Classical spins with Kitaev and off-diagonal terms on the square lattice, with J₁, K₂ and Γ₂

The infinite square lattice consists of the integer points (x, y), with metric R² = x² + y². Each site has a classical unit vector S in three dimensions, and each pair of class 1 has the energy J₁ S·S′ and each pair of class 2 has the energy K₂ S_γS′_γ − Γ₂ n_αn_β(S_αS′_β + S_βS′_α). For the separation (x, y) from S to S′, n is the shortest integer vector along (x, y, 0), γ is the axis on which n vanishes, and α, β are the axes on which n is not zero.

class | R² | example | pairs per site
1 | 1 | (0,0) to (1,0) | 2
2 | 2 | (0,0) to (1,1) | 2

Bound the ground-state energy per site, E₀, for (J₁, K₂, Γ₂) = (3, 2, −3), (−4, −1, −3), (3, −1, −1) and (−2, −1, −3).

Decimal bounds are rounded outwards (lower ones down, upper ones up). Gaps come from the printed bounds.

The Luttinger–Tisza method relaxes |S| = 1 on every site to ⟨|S|²⟩ = 1 on average. The energy is then a quadratic form in Fourier modes, so E₀ ≥ min λ(k), where λ is the lowest eigenvalue of Λ = ½ Σ M e^(ik·r), summed over the separations r, with M the matrix of a bond S·MS′. Here k·r = ux + vy. The nonzero upper entries are
Λ(x,x) = Λ(y,y) = J₁(cos u + cos v)
Λ(x,y) = 2Γ₂ sin u sin v
Λ(z,z) = J₁(cos u + cos v) + 2K₂ cos u cos v

Symmetric points of the zone, with some exact eigenvalues, are:
k₁ = (0°, 0°): 2J₁ (×2), 2J₁ + 2K₂
k₂ = (180°, 0°): −2K₂, 0 (×2)
k₃ = (180°, 180°): −2J₁ (×2), 2K₂ − 2J₁

For (3, 2, −3), the largest singular value of M is 3 in class 1 and 3 in class 2, so term by term E₀ ≥ −2·3 − 2·3 = −12.
In floating point, λ = 6, −4, −6 at the symmetric points. The least found is −15/2, at k = (120°, 120°). A grid of N steps along each reciprocal period misses at most B(2π/N)²/8, where B sums bounds on Λ's second derivatives in those phases. With B = 18, the grids N = 8, 64, 8192 (refined only where needed, in interval arithmetic) have the least λ = −7.2426, −7.4951, −7.5000, and so prove E₀ ≥ −8.7, −7.517, −7.5001. The eigenvector there is linearly polarized.
Coplanar spins, optimized in the 9-site cell with periods (3,0), (0,3) (directions not listed), have energies per site, coupling by coupling, of (−2.62957, 0, −4.16732) and E ≤ −6.7968. So −7.5001 ≤ E₀ ≤ −6.7968. Relative to the size of the upper bound, the gaps were 77% (terms) and 10% (Luttinger–Tisza).

For (−4, −1, −3), the largest singular value of M is 4 in class 1 and 3 in class 2, so term by term E₀ ≥ −2·4 − 2·3 = −14.
Here λ = −10, 0, 6 at the symmetric points. The least found is −10, at k₁. With B = 20, the grids N = 8, 64, 8192 each have the least λ = −10, and so prove E₀ ≥ −11.6, −10.025, −10.0001.
Parallel spins along (0,0,−1) have energies (−8, −2, 0) and E = −10. So −10.0001 ≤ E₀ ≤ −10. The gaps were 40% (terms) and 0.0010% (Luttinger–Tisza, all from the grid and rounding).

For (3, −1, −1), the largest singular value of M is 3 in class 1 and 1 in class 2, so term by term E₀ ≥ −2·3 − 2·1 = −8.
Here λ = 4, 0, −8 at the symmetric points. The least found is −8, at k₃.
Collinear spins with periods (1,1), (1,−1), pointing along [0,0,−1] at (0,0); [0,0,1] at (1,0), have energies (−6, −2, 0) and E = −8. So E₀ = −8.

For (−2, −1, −3), the largest singular value of M is 2 in class 1 and 3 in class 2, so term by term E₀ ≥ −2·2 − 2·3 = −10.
Here λ = −6, 0, 2 at the symmetric points. The least found is −20/3, at k = (70.5°, 70.5°). With B = 16, the grids N = 8, 64, 8192 have the least λ = −6, −6.65555, −20/3, and so prove E₀ ≥ −7.24, −6.6749, −6.6667. The eigenvector there is linearly polarized.
Coplanar spins, optimized in the 20-site cell with periods (4,0), (0,5) (directions not listed), have energies (−0.6180, 0, −5.7063) and E ≤ −6.3243. So −6.6667 ≤ E₀ ≤ −6.3243. The gaps were 58% (terms) and 5.4% (Luttinger–Tisza).